Certified correlations of the spin-(1, ½, ½, 1) Heisenberg orthogonal-dimer chain

Each cell n ∈ ℤ has spins aₙ, bₙ, cₙ and dₙ of lengths 1, ½, ½ and 1 (ħ = 1), and

H = Σₙ [aₙ·bₙ + aₙ·cₙ + bₙ·dₙ + cₙ·dₙ + 0.5 (bₙ·cₙ + dₙ·aₙ₊₁)].

Bound the mean of O = cₙ·aₙ₊₁, averaged over n, in every ground state, and then other correlations.

Bounds are rounded outwards (lower ones down, upper ones up). Widths come from the printed bounds.

The spectrum of O runs from −1 to 0.5. A matrix-product state of bond dimension χ = 48 has energy at most U = −3.4121 per cell. A ground state of H is a trial state for H + tΣₙO, so if that operator's energy is at least L(t), then t⟨O⟩ ≥ L(t) − U.

For t = 0.5, that operator is the sum of the translates of

K = a₂·b₂ + a₂·c₂ + b₂·d₂ + c₂·d₂ + 0.5 b₂·c₂ + 0.15 d₁·a₂ + 0.35 d₂·a₃ + 0.5 c₂·a₃.

The lowest sectors of K begin at −3.271 for total spin 0, −3.315 for 1 and −3.053 for 2. So ⟨O⟩ ≥ (−3.315 + 3.4121)/0.5 ≥ 0.194.

Averaged over translations, any state's density matrix on the consecutive sites b₁, c₁, d₁, a₂, b₂, c₂, d₂, a₃, b₃ (written b₁…b₃) has equal marginals on its first and last five spins. Minimizing the energy over all such matrices, at round values of t picked with hindsight from the optimization below, gives:

t | L(t) | ⟨O⟩
−5 | −5.833 | ≤ 0.485
−2 | −4.375 | ≤ 0.482
−1 | −3.908 | ≤ 0.496
0.2 | −3.3962 | ≥ 0.079
0.5 | −3.293 | ≥ 0.238
1 | −3.206 | ≥ 0.206

With t optimized for each side, and shown rounded, the interval closes as follows. Each row rests on separate certificates, which are not printed. At infinite t, H drops out, which leaves a bound on O alone, such as an end of its spectrum. Widths are fractions of the operator's spectral range.

best cluster tried of each length, by L(0) | L(0) | best t (lower, upper) | ⟨O⟩ | width | time
a₁…a₂ | −3.668 | 0.857, −∞ | 0.166 to 0.5 | 22% | 0.1 s
d₁…a₃ | −3.494 | 0.65, −5.1 | 0.210 to 0.496 | 19% | 0.3 s
c₁…a₃ | −3.493 | 0.698, −4.4 | 0.222 to 0.493 | 18% | 0.4 s
a₁…d₂ | −3.493 | 0.695, −4.4 | 0.226 to 0.493 | 18% | 0.7 s
b₁…b₃ | −3.474 | 0.655, −2.5 | 0.250 to 0.481 | 15% | 2 s

Without any U, b₁…b₃ allows −1 to 0.5; with U = −2.37499 (χ = 1), −0.690 to 0.5; with U = −3.069 (χ = 2), −0.134 to 0.5; with U = −3.346 (χ = 4), 0.159 to 0.497.

The same method bounds other means. The last two columns, from the density matrix that gives L(0) and from the trial state, are uncertified.

operator | spectral range | proved on b₁…b₃ | width | at L(0) | trial state
aₙ·bₙ | 1.5 | −0.885 to −0.549 | 22% | −0.739 | −0.728
bₙ·cₙ | 1 | 0.220 to 0.25 | 3.0% | 0.250 | 0.250
dₙ·aₙ₊₁ | 3 | −1.467 to −1.074 | 13% | −1.293 | −1.252
(dₙ·aₙ₊₁)² | 3 | 1.904 to 2.610 | 24% | 2.259 | 2.131
cₙ·aₙ₊₁ | 1.5 | 0.250 to 0.481 | 15% | 0.400 | 0.347
aₙ·dₙ | 3 | 0.725 to 1 | 9.2% | 0.935 | 0.864
cₙ·bₙ₊₁ | 1 | −0.275 to −0.038 | 24% | −0.154 | −0.116
aₙ·aₙ₊₁ | 3 | −1.270 to −0.478 | 26% | −0.919 | −0.660
aₙ·bₙ₊₁ | 1.5 | 0.094 to 0.452 | 24% | 0.339 | 0.215

These averages over n have consequences. The spins aₙ and bₙ are entangled for at least some n, as −0.549 < −0.5, the limit for separable states. The term 0.5 bₙ·cₙ has a positive mean energy, at least 0.110. The spins dₙ and aₙ₊₁ are entangled for at least some n, as −1.074 < −1.